BC₃²²⁺ as an irregular planar cluster: a lower bound from the local energy of a combination of Slater functions

An electron moves around these fixed nuclei, with positions (x, y, z) in bohr:
  1: charge 5 at (−0.32, −0.08, 0)
  2: charge 6 at (0, −0.14, 0)
  3: charge 6 at (−0.14, 0.18, 0)
  4: charge 6 at (0.34, 0, 0)
E is the ground-state energy. In atomic units, without the constant repulsion between the nuclei, H = −∇²/2 + V, where V is the sum over the nuclei of −(charge)/(distance from the nucleus). Write Δ for ∇².
A variational calculation with many Gaussians gives E ≈ −71.10 (computed). The task is to prove a lower bound without a basis set.

Terms that are alike share a coefficient, and are written as sums:
  Σ is over all the nuclei
  Σ_A is over nucleus 1
  Σ_B is over nucleus 2
  Σ_D is over nucleus 4
  Σ_L is over the pair (1, 2), 0.33 apart
  Σ_M is over the pair (2, 3), 0.35 apart
  Σ_N is over the pair (2, 4), 0.37 apart
  Σ_O is over the pair (3, 4), 0.51 apart
  Σ_T is over the triple (1, 2, 3)
Inside a sum, a, b and d are the electron's distances from the first, second and third nucleus. So |∇a| = 1 and Δa = 2/a, and c = ∇a·∇b is the cosine of the angle between the directions to the two nuclei. Also r² = x² + y² + z².

For a positive function P, which may have cusps but no kink across a surface, the local energy of φ = P is
  W = Hφ/φ = V − ΔP/(2P).
For any state ψ, integration by parts gives ⟨ψ|H − W|ψ⟩ = ∫|∇ψ − ψ∇φ/φ|²/2 ≥ 0, so E ≥ inf W (Barta's inequality). If P is a linear combination of fixed functions, W ≥ a given bound is one linear constraint on the coefficients for each point, so the best bound comes from linear programs, and needs no integrals. Only a few constraints are active. Adding a multiple of f to P changes W at the rate ((V − W)f − Δf/2)/P. The sum of these rates, weighted by the active constraints' Lagrange multipliers, is the rate at which the best bound starts to change, so it gives the coefficient's sign. The exception is an f that outgrows P far away, as a negative coefficient would then make P negative. Limits are for ε → 0⁺. Where W diverges, the constraint is that its leading coefficient is not negative, and the rates are those of that coefficient. The rates use the printed coefficients. Multipliers and optimized values are only computed. The multipliers add up to 1, apart from those where W diverges, and negligible ones are left out. “Proved” means that P > 0 and W ≥ the bound were verified for all configurations by interval arithmetic on boxes, with 1/r as a coordinate far away, and with each pole bounded through its coefficient. Proved bounds are rounded down, and the gaps and their percentages come from the bounds and E as printed.

Far away, W tends to −k²/2 if P falls off as exp(−kr), so the bound can only approach E if k ≤ √(−2E) ≈ 11.9. Start with equal orbitals on all the nuclei, P = Σ(exp(−10a)). At a nucleus, W has a pole with coefficient 10/P minus the charge. For one nucleus of each kind:
  nucleus 1: P ≈ 1.082, coefficient 4.242
  nucleus 2: P ≈ 1.094, coefficient 3.141
  nucleus 3: P ≈ 1.079, coefficient 3.268
  nucleus 4: P ≈ 1.033, coefficient 3.681
No pole is negative, and E ≥ −101 is proved, which leaves a gap of 30 to the computed E. W is lowest at (−0.12, 0, 0), 0.18 from nuclei 2 and 3, which is constraint (1).

Each new term comes from a scan of simple ones, with exponents and constants sized from the variational calculation. Every candidate in turn is added, with all the coefficients roughly optimized, and is set aside if that fails or makes them very large. One of the rest is picked by how close its bound comes to the computed E, with a penalty for a long formula. The other candidates shown are sampled afterwards, favouring those that gain, but leaving out any that beat it or nearly tie. Pairs of the candidates shown are tried too, though some may be skipped. A pair is kept only if it looks clearly better than those tried that include the term picked and have no tiny coefficient. The search also tries dropping a term that it added earlier. These tries are reported only when they are adopted.

Round 1. About 180 candidates are tried for a term βf, including these:
  f = Σ_N((a − b)² exp(−5a − 5b)), Δf = Σ_N((4(a − b)/a − 10(a − b)²/a − 4(a − b)/b − 10(a − b)²/b + 4(1 − c) + 50(1 + c)(a − b)²) exp(−5a − 5b)).
  f = Σ_M(exp(−5a − 5b)), Δf = Σ_M((−10/a − 10/b + 50 + 50c) exp(−5a − 5b)).
  f = Σ_M((a + b) exp(−5a − 5b)), Δf = Σ_M((2/a + 2/b − 40 − 10a/b − 10b/a + 50a + 50b − 20c + 50ac + 50bc) exp(−5a − 5b)). It outgrows P far away, so β ≥ 0.
  f = Σ_L(exp(−5a − 5b)), Δf = Σ_L((−10/a − 10/b + 50 + 50c) exp(−5a − 5b)).
With all the coefficients optimized again:
  f | rate at (1) | best β | bound
  Σ_N((a − b)² exp(−5a − 5b)) | 0.063 | 5.2 | −99.8
  Σ_M(exp(−5a − 5b)) | 17 | 3.0 | −88.5
  Σ_M((a + b) exp(−5a − 5b)) | 3.1 | 11 | −87.5
  Σ_L(exp(−5a − 5b)) | 9.5 | 3.7 | −94.2
Keep Σ_M((a + b) exp(−5a − 5b)), so that P = Σ(exp(−10a)) + β Σ_M((a + b) exp(−5a − 5b)).
With β = 10, E ≥ −87.6 is proved, which leaves a gap of 17.
At the optimum, the active constraint is:
  (1) (−0.053, −0.054, 0), 0.10 from nucleus 2: multiplier 1

Round 2. About 180 candidates are tried for a term γf, including these:
  f = y² exp(−10√(0.1 + r²))/(0.1 + r²), Δf = (2/(0.1 + r²) − 70y²/((0.1 + r²)√(0.1 + r²)) − 14y²/(0.1 + r²)² + 100r²y²/(0.1 + r²)² + 50r²y²/((0.1 + r²)²√(0.1 + r²)) + 8r²y²/(0.1 + r²)³) exp(−10√(0.1 + r²)).
  f = z² exp(−15√(0.03 + r²)), Δf = (2 + 225r²z²/(0.03 + r²) + 15r²z²/((0.03 + r²)√(0.03 + r²)) − 105z²/√(0.03 + r²)) exp(−15√(0.03 + r²)).
  f = Σ_B(a exp(−10a)), Δf = Σ_B((2/a − 40 + 100a) exp(−10a)).
  f = Σ_L(a exp(−10b)), Δf = Σ_L((2/a − 20a/b + 100a − 20c) exp(−10b)).
With all the coefficients optimized again:
  f | rate at (1) | best γ | bound
  y² exp(−10√(0.1 + r²))/(0.1 + r²) | −0.19 | −17 | −85.1
  z² exp(−15√(0.03 + r²)) | −0.051 | −120 | −83.5
  Σ_B(a exp(−10a)) | 0.65 | 1.2 | −86.8
  Σ_L(a exp(−10b)) | −0.94 | −0.82 | −87.0
Keep z² exp(−15√(0.03 + r²)), so that P = Σ(exp(−10a)) + β Σ_M((a + b) exp(−5a − 5b)) + γz² exp(−15√(0.03 + r²)).
With γ = −120 and β = 12.3, E ≥ −83.6 is proved, which leaves a gap of 13.
At the optimum, the active constraints are:
  (1) (−0.214, −0.033, 0), 0.12 from nucleus 1: multiplier 0.76
  (2) (0.01, 0, 0.15), 0.21 from nucleus 2: multiplier 0.12
  (3) (−0.03, −0.09, 0), 0.058 from nucleus 2: multiplier 0.12

Round 3. About 180 candidates are tried for a term δf, including these:
  f = y² exp(−10√(0.03 + r²))/(0.03 + r²), Δf = (2/(0.03 + r²) − 70y²/((0.03 + r²)√(0.03 + r²)) − 14y²/(0.03 + r²)² + 100r²y²/(0.03 + r²)² + 50r²y²/((0.03 + r²)²√(0.03 + r²)) + 8r²y²/(0.03 + r²)³) exp(−10√(0.03 + r²)).
  f = Σ_N(exp(−10b)/(0.5 + a)), Δf = Σ_N((−20/(b(0.5 + a)) + 100/(0.5 + a) − 2/(a(0.5 + a)²) + 20c/(0.5 + a)² + 2/(0.5 + a)³) exp(−10b)).
  f = y² exp(−10√(0.1 + r²))/(0.1 + r²).
  f = Σ_L(exp(−7.5a − 7.5b)), Δf = Σ_L((−15/a − 15/b + 112.5(1 + c)) exp(−7.5a − 7.5b)).
  f = Σ_N(exp(−5a − 5b)/(a + b)), Δf = Σ_N((−10/(a(a + b)) − 10/(b(a + b)) + 50(1 + c)/(a + b) − 2/(a(a + b)²) − 2/(b(a + b)²) + 20(1 + c)/(a + b)² + 4(1 + c)/(a + b)³) exp(−5a − 5b)).
With all the coefficients optimized again:
  f | rates at (1), (2), (3) | weighted sum | best δ | bound
  y² exp(−10√(0.03 + r²))/(0.03 + r²) | −0.69, −2.8, 1.9 | −0.63 | −0.67 | −83.2
  Σ_N(exp(−10b)/(0.5 + a)) | −0.30, −1.0, −2.1 | −0.6 | no gain (meaning under about 1% of what is left to gain)
  y² exp(−10√(0.1 + r²))/(0.1 + r²) | −0.13, −0.36, −0.075 | −0.15 | −20 | −80.8
  Σ_L(exp(−7.5a − 7.5b)) | 3.5, −0.47, 2.8 | 2.9 | 0.24 | −82.9
  Σ_N(exp(−5a − 5b)/(a + b)) | −1.3, −1.1, −0.78 | −1.2 | no gain
Keep y² exp(−10√(0.1 + r²))/(0.1 + r²), so that P = Σ(exp(−10a)) + β Σ_M((a + b) exp(−5a − 5b)) + γz² exp(−15√(0.03 + r²)) + δy² exp(−10√(0.1 + r²))/(0.1 + r²).
With δ = −20, γ = −140 and β = 11.4, E ≥ −81.1 is proved, which leaves a gap of 10.

Round 4. So far k = 10. Try other values in P = Σ(exp(−ka)) + β Σ_M((a + b) exp(−0.5ka − 0.5kb)) + γz² exp(−15√(0.03 + r²)) + δy² exp(−k√(0.1 + r²))/(0.1 + r²), optimizing the coefficients for each:
  k = 8.5: −84.2
  k = 9.5: −82.1
  k = 10: −80.8
  k = 11: −81.6
So k stays at 10.

Round 5. About 170 candidates are tried for a term ηf, including these:
  f = Σ_L((a − b)² exp(−5a − 5b)), Δf = Σ_L((4(a − b)/a − 10(a − b)²/a − 4(a − b)/b − 10(a − b)²/b + 4(1 − c) + 50(1 + c)(a − b)²) exp(−5a − 5b)).
  f = Σ_T(exp(−3.4a − 3.4b − 3.4d)).
  f = Σ_D(exp(−15a)), Δf = Σ_D((225 − 30/a) exp(−15a)).
  f = Σ_D(exp(−30a)), Δf = Σ_D((900 − 60/a) exp(−30a)).
  f = Σ_O((a² − b²) exp(−30a)), Δf = Σ_O((−180a + 60b²/a + 900a² − 900b² + 120bc) exp(−30a)).
With all the coefficients optimized again:
  f | best η | bound
  Σ_L((a − b)² exp(−5a − 5b)) | −2.8 | −80.5
  Σ_T(exp(−3.4a − 3.4b − 3.4d)) | 0.88 | −79.7
  Σ_D(exp(−15a)) | no gain
  Σ_D(exp(−30a)) | no gain
  Σ_O((a² − b²) exp(−30a)) | 0.20 | −80.6
Keep Σ_T(exp(−3.4a − 3.4b − 3.4d)), so that P = Σ(exp(−10a)) + β Σ_M((a + b) exp(−5a − 5b)) + γz² exp(−15√(0.03 + r²)) + δy² exp(−10√(0.1 + r²))/(0.1 + r²) + η Σ_T(exp(−3.4a − 3.4b − 3.4d)).
With η = 0.9, δ = −15, γ = −110 and β = 10, E ≥ −79.9 is proved, which leaves a gap of 8.8.

Round 6. About 170 candidates are tried for a term ζf, including these:
  f = Σ_L(exp(−5a − 5b)).
  f = Σ_M(exp(−10a − 5b)), Δf = Σ_M((−20/a − 10/b + 125 + 100c) exp(−10a − 5b)).
  f = Σ_N(exp(−5a − 5b)), Δf = Σ_N((−10/a − 10/b + 50 + 50c) exp(−5a − 5b)).
  f = Σ_O(exp(−10b)/(0.5 + a)), Δf = Σ_O((−20/(b(0.5 + a)) + 100/(0.5 + a) − 2/(a(0.5 + a)²) + 20c/(0.5 + a)² + 2/(0.5 + a)³) exp(−10b)).
  f = Σ_N(exp(−5a − 10b)), Δf = Σ_N((−10/a − 20/b + 125 + 100c) exp(−5a − 10b)).
  f = Σ_A(a exp(−10a)), Δf = Σ_A((2/a − 40 + 100a) exp(−10a)).
  f = Σ_D(exp(−10a)/(0.5 + a)), Δf = Σ_D((−20/(a(0.5 + a)) + 100/(0.5 + a) − 2/(a(0.5 + a)²) + 20/(0.5 + a)² + 2/(0.5 + a)³) exp(−10a)).
With all the coefficients optimized again:
  f | best ζ | bound
  Σ_L(exp(−5a − 5b)) | no gain
  Σ_M(exp(−10a − 5b)) | 0.071 | −79.6
  Σ_N(exp(−5a − 5b)) | 1.6 | −77.6
  Σ_O(exp(−10b)/(0.5 + a)) | −0.23 | −79.5
  Σ_N(exp(−5a − 10b)) | 1.2 | −78.5
  Σ_A(a exp(−10a)) | −1.5 | −79.3
  Σ_D(exp(−10a)/(0.5 + a)) | −0.24 | −78.9
Keep Σ_N(exp(−5a − 5b)), so that P = Σ(exp(−10a)) + β Σ_M((a + b) exp(−5a − 5b)) + γz² exp(−15√(0.03 + r²)) + δy² exp(−10√(0.1 + r²))/(0.1 + r²) + η Σ_T(exp(−3.4a − 3.4b − 3.4d)) + ζ Σ_N(exp(−5a − 5b)).
With ζ = 1.6, η = 5, δ = −4, γ = −40 and β = 5, E ≥ −77.8 is proved, which leaves a gap of 6.7.

In all, P = Σ(exp(−10a)) + 5 Σ_M((a + b) exp(−5a − 5b)) − 40z² exp(−15√(0.03 + r²)) − 4y² exp(−10√(0.1 + r²))/(0.1 + r²) + 5 Σ_T(exp(−3.4a − 3.4b − 3.4d)) + 1.6 Σ_N(exp(−5a − 5b))
gives E ≥ −77.8. The gap is 9.4% of the binding energy, −E.